Moment hierarchy for the spin-1 Heisenberg model on a five-coordinated hexagonal net, J = (1, 0.5, 0.4)

Spins 1 sit on an infinite five-coordinated hexagonal net. Its 3D cell has six sites (A1 to A6), and A3(−1,0,0) is A3 shifted by (−1,0,0) cells. Each cell's 15 bonds form three symmetry classes:
class 1, J₁ = 1: A1–A2, A1–A3(−1,0,0), A2–A3(−1,0,−1), A4–A5(−1,0,0), A4–A6(0,1,1), A5–A6(1,1,0) (making chains)
class 2, J₂ = 0.5: A1–A5(0,1,0), A2–A6, A3–A4 (making dimers)
class 3, J₃ = 0.4: A1–A2(1,1,0), A1–A3, A2–A3(−1,−1,−1), A4–A5, A4–A6(0,0,1), A5–A6 (making chains)
H = Σ J Sᵢ·Sⱼ counts each bond once, with ħ = 1. Bound the ground-state energy per site, e.

Bounds and proved ranges are rounded outwards (lower ends down, upper ends up), and a tiny safety margin can shift even round values. Gaps and percentages come from the printed numbers.

Let c₁, c₂, c₃ be the means of ⟨S·S⟩ over each class. Then e = c₁ + 0.25 c₂ + 0.4 c₃. Squares give a first bound. Their four-spin terms cancel by S×S = iS, and an unbonded pair is given its extreme S·S.
Let S be A1's spin, and L₁ the sum over A2, A3(−1,0,0), L₂ the spin of A5(0,1,0) and L₃ the sum over A2(1,1,0), A3. For U = −4S − L₁ − 0.46 L₂ − 0.37 L₃ + iS×(L₁ + 0.46 L₂ + 0.37 L₃) and V = 4 + S·(L₁ + 0.46 L₂ + 0.37 L₃),
  0 ≤ U†·U + V² = 48 + 21S·L₁ + 10.4052 S·L₂ + 8.4693 S·L₃ + 3L₁² + 2.76 L₁·L₂ + 2.22 L₁·L₃ + 0.6348 L₂² + 1.0212 L₂·L₃ + 0.4107 L₃².
On average S·L₁ = 2c₁, S·L₂ = c₂, S·L₃ = 2c₃, L₁² ≤ 6, L₁·L₂ ≤ 2, L₁·L₃ ≤ 4, L₂² = 2, L₂·L₃ ≤ 2 and L₃² ≤ 6, so 42c₁ + 10.4052 c₂ + 16.9386 c₃ ≥ −86.1762.
Multiplying by 1/42 gives e ≥ −2.05182 + R, with the remainder R = 0.00226 c₂ − 0.0033 c₃ (rounded away from zero). Since c₂ ≥ −2 and c₃ ≤ 1, R ≥ −0.00782. So e ≥ −2.0597.

Any state bounds e from above. These repeat a unit along the given cell vectors, perhaps with commuting or disjoint gates on top, so that interval arithmetic can evaluate them on the infinite lattice.
optimized unit | repeated by | e ≤
twelve unentangled spins | (1,0,0) (0,1,0) (0,0,2) | −1.65 + 10⁻⁶
twelve spins with 30 commuting gates exp(−iθSᶻSᶻ), one a bond, in local axes | (1,0,0) (0,1,0) (0,0,2) | −1.8595
one 10-site, one 8-site and one 6-site cluster | (1,2,0) (1,1,−2) (1,0,0) | −1.8047
two 6-site clusters joined by three 3-site gates | (1,0,0) (0,1,0) (0,0,2) | −1.8396

The matrix ⟨P†Q⟩ over any list of operators is positive semidefinite in every state. A ground state averaged over symmetries keeps its energy, so entries can be equated under translations and 6 point operations, and many vanish or coincide by spin symmetries and time reversal. Optimizing over the remaining entries, or moments, is a semidefinite program, whose dual certificate is verified in interval arithmetic. The list is centred on A1, with 1 included, and reach is the sum of an operator's sites' distances from the centre, in bonds. For example, with A1, A2, A5(0,1,0) as sites 0 to 2, the matrix's real part, summed over components, includes
P \ Q | S₀ | S₁ | S₂ | iS₀×S₁ | iS₀×S₂
S₀ | 2 | c₁ | c₂ | −c₁ | −c₂
S₁ | c₁ | 2 | ⟨S₁·S₂⟩ | c₁ | 0
S₂ | c₂ | ⟨S₁·S₂⟩ | 2 | 0 | c₂
iS₀×S₁ | −c₁ | c₁ | 0 | 4 − c₁ − ⟨(S₀·S₁)²⟩ | 2⟨S₁·S₂⟩ − Re⟨(S₀·S₁)(S₀·S₂)⟩
iS₀×S₂ | −c₂ | 0 | c₂ | 2⟨S₁·S₂⟩ − Re⟨(S₀·S₁)(S₀·S₂)⟩ | 4 − c₂ − ⟨(S₀·S₂)²⟩

rung | operators added (how many) | moments | e ≥ | relative gap to −1.8595 | uncertified c₁, c₂, c₃ | seconds
1 | Sᵢ to reach 1 (6) | 13 | −3.3001 | 77% | −2.00, −2.00, −2.00 | <0.1
2 | Sᵢ to reach 2 (26) | 92 | −3.3001 | 77% | −2.00, −2.00, −2.00 | <0.1
3 | Sᵢ·Sⱼ on bonds to reach 1 (5) | 105 | −3.3001 | 77% | −2.00, −2.00, −2.00 | <0.1
4 | Sᵢ×Sⱼ on bonds to reach 1 (5) | 105 | −2.0306 | 9.2% | −1.33, −1.10, −1.07 | <0.1
5 | rank-2 SᵢSⱼ on bonds to reach 1 (5) | 105 | −2.0306 | 9.2% | −1.33, −1.10, −1.07 | <0.1
6 | products of spins two steps apart to reach 2 (90) | 936 | −1.9581 | 5.3% | −1.30, −1.04, −0.99 | 0.4
7 | three-spin products to reach 2 (40) | 1066 | −1.9533 | 5.0% | −1.30, −1.04, −0.99 | 0.6
8 | Sᵢ to reach 3 (79); Sᵢ·Sⱼ on bonds to reach 3 (25); Sᵢ×Sⱼ on bonds to reach 3 (25); rank-2 SᵢSⱼ on bonds to reach 3 (25) | 3646 | −1.9177 | 3.1% | −1.27, −1.03, −0.98 | 13
Rank 2 is the symmetric traceless part of the tensor product, and pairs two steps apart get all three products. Three-spin products live on connected triples, as Sᵢ(Sⱼ·Sₖ) and Sᵢ·(Sⱼ×Sₖ). The levels of a two-arm star require 2c₁ ≥ −3, but rungs 1, 2 and 3 have −4.00, −4.00 and −4.00. Rung 4 has −2.66.

Starting from rung 7's −1.9533, each group of operators is either dropped or extended by one shell, and the extensions' gains were used to choose rung 8:
operators | e ≥ if dropped | next reach (how many) | moments | e ≥ if extended
Sᵢ | −2.0433 | 3 (79) | 2851 | −1.9255
Sᵢ·Sⱼ on bonds | −1.9603 | 3 (25) | 1651 | −1.9531
Sᵢ×Sⱼ on bonds | −1.9857 | 3 (25) | 2200 | −1.9283
rank-2 SᵢSⱼ on bonds | −1.9533 | 3 (25) | 2713 | −1.9533
products of spins two steps apart | −2.0202 | not run | – | –
three-spin products | −1.9581 | not run | – | –
Dropping Sᵢ costs most, 0.09 or 96% of that rung's gap. Of the extensions that were run, that of Sᵢ gains most, 0.0278 or 30% of that rung's gap. Adding Sᵢ×Sⱼ on bonds gained 1.2695 at first, but only 0.0324 of that is lost by dropping them now.

Rung 8 raises the −2.0597 worked out above to −1.9177, with a separate certificate that isn't printed. So −1.9177 ≤ e ≤ −1.8595, which is 0.2095 to 0.2677 below the unentangled state's −1.65. Quantum Monte Carlo on 1296 sites at temperature 1/20 gives an uncertified −1.8857 ± 0.0004, 55% of the way from the lower bound to the upper. Minimizing and maximizing a mean under rung 7 and e ≤ −1.8595 bounds it too.
symmetry-averaged mean | rung 8, uncertified | best trial state | proved range
c₁ | −1.269 | −1.210 | −1.417 to −1.082
c₂ | −1.027 | −1.020 | −1.409 to −0.485
c₃ | −0.980 | −0.988 | −1.241 to −0.580
S·S on A1–A4 (2 steps) | 0.846 | not run | ≥ 0.256
S·S on A1–A4(0,1,0) (2 steps) | 0.850 | not run | ≥ 0.242
S·S on A1–A5 (3 steps) | −0.857 | not run | −1.510 to 0.161
S·S on A1–A5(−1,0,0) (3 steps) | −0.852 | not run | not run
S·S on A1–A1(0,1,0) (4 steps) | 0.885 | not run | not run

At other values of the spin S, rung 7 and a state with commuting gates, its repeating unit and angles chosen afresh for each row, give these bounds, beside the rung's uncertified means, all divided by S²:
S | e/S² ≥ | e/S² ≤ | relative gap | c₁ | c₂ | c₃ | S·S on A1–A4
1/2 | −2.3263 | −2.1039 | 11% | −1.70 | −1.02 | −0.92 | 0.69
3/2 | −1.8419 | −1.7863 | 3.1% | −1.19 | −1.03 | −1.00 | 0.91
2 | −1.7895 | −1.7509 | 2.2% | −1.13 | −1.02 | −1.00 | 0.93
5/2 | −1.7594 | −1.7302 | 1.7% | −1.11 | −1.02 | −1.00 | 0.94
3 | −1.7398 | −1.7165 | 1.4% | −1.09 | −1.01 | −1.00 | 0.95